Resonant atoms and molecules on the cross-linked ladder at filling 1

Each site of the infinite cross-linked ladder (two legs, with both diagonals in every square) holds any number of atoms a and molecules b, with n = n_a + 2n_b. A site has 2 leg bonds, 1 rung bond and 2 diagonal bonds.
H = −Σ_leg K_ij − 2 Σ_rung K_ij − ½ Σ_diagonal K_ij + Σ u_i, with K_ij = a_i†a_j + ½b_i†b_j + h.c. and u = 3n(n − 1) − (3/2)(b†a² + h.c.).
Bound e, the lowest energy per site at mean density ⟨n⟩ = 1.

Bounds and percentage ranges are rounded outwards (lower ends down, upper ends up). Gaps and other percentages come from the printed numbers.

Anderson's bound writes H as a sum of overlapping cluster Hamiltonians h, each at least its lowest level. Single bonds need no chemical potential here. Each h conserves N = Σ n, so small N can be diagonalized (levels at or near the minimum are rounded down, to certified floors). For the tail of large N, h is bounded by a sum of one-site floors, since ±K_ij ≤ n_i + n_j, and b†a² + h.c. ≤ 4n_b + ¼n_a(n_a − 1) gives u ≥ −(45/8)n + (21/8)n².
A leg bond has h = −K₁₂ + 0.2(u₁ + u₂). On |b, 0⟩, |a, a⟩, |a², 0⟩ (symmetrized) it is [0.7, 0, −0.3√2; 0, 0, −2; −0.3√2, −2, 1.2]. For N = 0…7 the lowest levels are 0, −1, −1.5174, −1.51, −0.969, 0.118, 1.757, 3.955. For whole n the floor is 0.525n² − 2.125n ≥ 2n − 8.1 on each end, so h ≥ 2N − 16.2, which is at least −0.2 from N = 8 on.
A rung bond has 2 times the h of a leg bond.
A diagonal bond has 1/2 times the h of a leg bond.
So e ≥ −1.5174 + 1/2 × (−3.0348) − 0.7587 ≥ −3.794.

Trial states bound e from above. The best Gutzwiller product of one-site states that was found has probabilities P(0), P(1), … ≈ 0.256, 0.516, 0.202, 0.025, 0.001, <0.001, … with |⟨a⟩| = 0.94 and |⟨b⟩| = 0.08. From its unrounded amplitudes, on-site energy 1.493 and hopping −4.456 give e ≤ −2.963. Products of clusters of 2 sites, holding all the rung bonds, give −3.009. Matrix-product states of bond dimension 2, 4, 8 and 12 give −3.085, −3.109, −3.114 and −3.115.

In the table, a cluster's bonds first have equal weights within a class, each with its share of its ends. Then each u, n and bond gets its own weight. The chemical potential is optimized for every entry. Sectors up to the listed N (lower for a row's smaller clusters) are certified one by one, on symmetric states, which hold the lowest level by Perron–Frobenius. A 4-clique is four mutually bonded sites, and also counts as two triangles on one bond. Gaps from the reweighted bounds to −3.115 are relative to T = 4.50, the size of the hopping energy in the matrix-product state.
clusters | sites | N ≤ | states in the largest sector | e ≥ (equal) | e ≥ (reweighted) | gap | seconds
bonds | 2, 2, 2 | 18 | 195 | −3.794 | −3.794 | 15% | 0.4
pairs of adjacent bonds of one class + rung bonds | 3, 3, 2 | 13 | 844 | −3.617 | −3.601 | 11% | 0.7
triangles | 3 | 13 | 1638 | −3.487 | −3.486 | 8.2% | 0.4
4-cliques | 4 | 16 | 7227 | −3.348 | −3.348 | 5.2% | 0.8
two triangles on one bond | 4, 4, 4 | 16 | 15015 | −3.352 | −3.346 | 5.1% | 6

Once averaged over the lattice's symmetries, a state has the same ⟨n⟩, ⟨u⟩ and ⟨K⟩ throughout each class, and reweighting exploits that. The optimum of the equally weighted two triangles on one bond has these uncertified averages (leaving out a cluster whose bonds' best weights are nearly 0, where any missing share lies):
part | averages | its best share of the class's u or K
α: 4 sites of degree 3 | ⟨n⟩ = 1.00, ⟨u⟩ = 1.25 | 0.70
2 rung bonds α–α | ⟨K⟩ = 1.86 | 0.71
2 diagonal bonds α–α | ⟨K⟩ = 1.81 | 0.99
2 leg bonds α–α | ⟨K⟩ = 1.83 | 0.55
β: 1 site of degree 3 | ⟨n⟩ = 1.00, ⟨u⟩ = 1.27 | 0.05
γ: 1 site of degree 3 | ⟨n⟩ = 1.00, ⟨u⟩ = 1.31 | 0.17
δ: 2 sites of degree 2 | ⟨n⟩ = 1.00, ⟨u⟩ = 1.18 | 0.07
1 rung bond β–γ | ⟨K⟩ = 1.86 | 0.28
2 diagonal bonds β–δ | ⟨K⟩ = 1.83 | <0.01
2 leg bonds γ–δ | ⟨K⟩ = 1.84 | 0.44
After reweighting, ⟨u⟩ = 1.26 on sites, ⟨K⟩ = 1.85 on rung bonds, ⟨K⟩ = 1.84 on diagonal bonds and ⟨K⟩ = 1.84 on leg bonds. Leaving the weights of n, of u or of the bonds unoptimized gives −3.347, −3.352 or −3.350. With all weights free, also making equivalent sites agree on every P(n) up to n = 4 adds nothing visible. Thus −3.346 ≤ e ≤ −3.115, and the Gutzwiller bound is too high by 3.3% to 8.6% of T.

With the hopping scaled by s, using reweighted 4-cliques:
s | e ≥ | Gutzwiller e ≤
1/4 | −0.302 | −0.099
1/2 | −1.160 | −0.875
3/4 | −2.218 | −1.876
5/4 | −4.515 | −4.096
3/2 | −5.703 | −5.257
2 | −8.117 | −7.628
As e is concave in s, the true hopping energy at s = 1 is at least (−8.117 + 3.115)/1 = −5.002 and at most (−3.115 + 1.16)/0.5 = −3.91.